Spectral gap of a quantum graph with 13 vertices and 21 wires

The wires are AF, BD, BG, FG, GJ, HK, JK of length 1; AB, AC, AL, BH, CK, CM, DE, DI, EF, EJ, FH, HI, IL, JL of length 2. The Hamiltonian is −d²/dx², with ψ continuous and outgoing slopes that add up to zero at each vertex, so λ₁ = 0. Bound the gap λ₂. Does an extra wire raise it or lower it?

Bounds are rounded outwards (lower ones down, upper ones up). Percentages and ratios come from the printed bounds.

Cutting CM disconnects the graph, so rearrangement compares it only with an interval of the same length 35 (Nicaise): λ₂ ≥ π²/1225 ≥ 0.00805.

From above, take ψ linear on each wire, with A = 1, B = −1, C = 7, D = −2, E = −2, F = −1, G = −1, H = −1, I = −2, J = −1, K = 1, L = −1, M = 11.

wire | ℓ | ∫ψ′² | ∫ψ | ∫ψ²
AB | 2 | 2 | 0 | 2/3
AC | 2 | 18 | 8 | 38
AF | 1 | 4 | 0 | 1/3
AL | 2 | 2 | 0 | 2/3
BD | 1 | 1 | −3/2 | 7/3
BG | 1 | 0 | −1 | 1
BH | 2 | 0 | −2 | 2
CK | 2 | 18 | 8 | 38
CM | 2 | 8 | 18 | 494/3
DE | 2 | 0 | −4 | 8
DI | 2 | 0 | −4 | 8
EF | 2 | 1/2 | −3 | 14/3
EJ | 2 | 1/2 | −3 | 14/3
FG | 1 | 0 | −1 | 1
FH | 2 | 0 | −2 | 2
GJ | 1 | 0 | −1 | 1
HI | 2 | 1/2 | −3 | 14/3
HK | 1 | 4 | 0 | 1/3
IL | 2 | 1/2 | −3 | 14/3
JK | 1 | 4 | 0 | 1/3
JL | 2 | 0 | −2 | 2
all | 35 | 63 | 7/2 | 289

With its mean removed, λ₂ ≤ 63/(289 − (7/2)²/35) = 1260/5773 ≤ 0.2183.

On all such functions, ∫ψ′² − 0.21∫ψ² has the diagonal (2.01, 2.58, 1.08, 1.65, 1.08, 2.58, 2.79, 2.01, 1.08, 2.58, 2.22, 1.08, 0.36) and the off-diagonals −1.035 for ℓ = 1 and −0.57 for ℓ = 2. Of its pivots 2.01, 2.42, 0.908, 1.20, 0.810, 1.38, 0.679, −0.623, 5.79, 3.52, 2.35, 1.21, 0.011, one is negative, so these functions' gap exceeds 0.21. The rest of a general ψ vanishes at the vertices, adds its energy without a cross term, and costs at least π²/4. By Cauchy–Schwarz, 1/λ₂ ≤ 1/0.21 + 4/π², so λ₂ ≥ 0.1935. Dividing the wires into equal elements, the same two arguments give:

length | nodes | lower | upper | width/upper | time
1 | 27 | 0.2002 | 0.2044 | 2.1% | 2 ms
1/2 | 62 | 0.2007 | 0.2019 | 0.59% | 3 ms
1/4 | 132 | 0.20091 | 0.20117 | 0.13% | 9 ms
1/8 | 272 | 0.200946 | 0.201011 | 0.032% | 50 ms

On a wire of length ℓ, a solution of energy k² is fixed by its end values, which allows an exact count. The number of levels below k² is Σ⌊kℓ/π⌋ plus the number of negative Gaussian pivots of the vertex matrix with diagonal Σ cot kℓ and off-diagonals −1/sin kℓ.

Here every kℓ is below π, so only the pivots count.

k | pivots, A to M | count
0.44828 | 4.48, 5.39, 2.01, 2.68, 1.79, 3.03, 1.45, −1.85, 10.9, 7.68, 5.16, 2.67, 1.7×10⁻⁵ | 1
0.44829 | 4.48, 5.39, 2.01, 2.68, 1.79, 3.03, 1.45, −1.85, 10.9, 7.68, 5.16, 2.67, −3.9×10⁻⁵ | 2

The count alone gives 0.2009549 ≤ λ₂ ≤ 0.2009640, and its lower bound is 25 times the first one.

An extra wire adds both a connection and some length. The same count is repeated for four of the 78 pairs of vertices, starting where the trial ψ differs most.

added | ℓ | trial ψ at its vertices | new λ₂ ≥ | new λ₂ ≤ | change of midpoint
DM | 1 | −2, 11 | 0.37097 | 0.37098 | +85%
DM | 3 | −2, 11 | 0.24340 | 0.24341 | +21%
DM | 8 | −2, 11 | 0.094937 | 0.094938 | −53%
CM | 1 | 7, 11 | 0.18017 | 0.18018 | −10%
CM | 3 | 7, 11 | 0.12279 | 0.12280 | −39%
CM | 8 | 7, 11 | 0.060646 | 0.060647 | −70%
DF | 1 | −2, −1 | 0.20307 | 0.20308 | +1.1%
DF | 3 | −2, −1 | 0.19721 | 0.19722 | −1.9%
DF | 8 | −2, −1 | 0.13753 | 0.13754 | −32%
DI | 1 | −2, −2 | 0.19720 | 0.19721 | −1.9%
DI | 3 | −2, −2 | 0.18703 | 0.18704 | −6.9%
DI | 8 | −2, −2 | 0.11627 | 0.11628 | −42%

Among these, the largest rise is 85%, for DM of length 1, and the largest fall is 70%, for CM of length 8.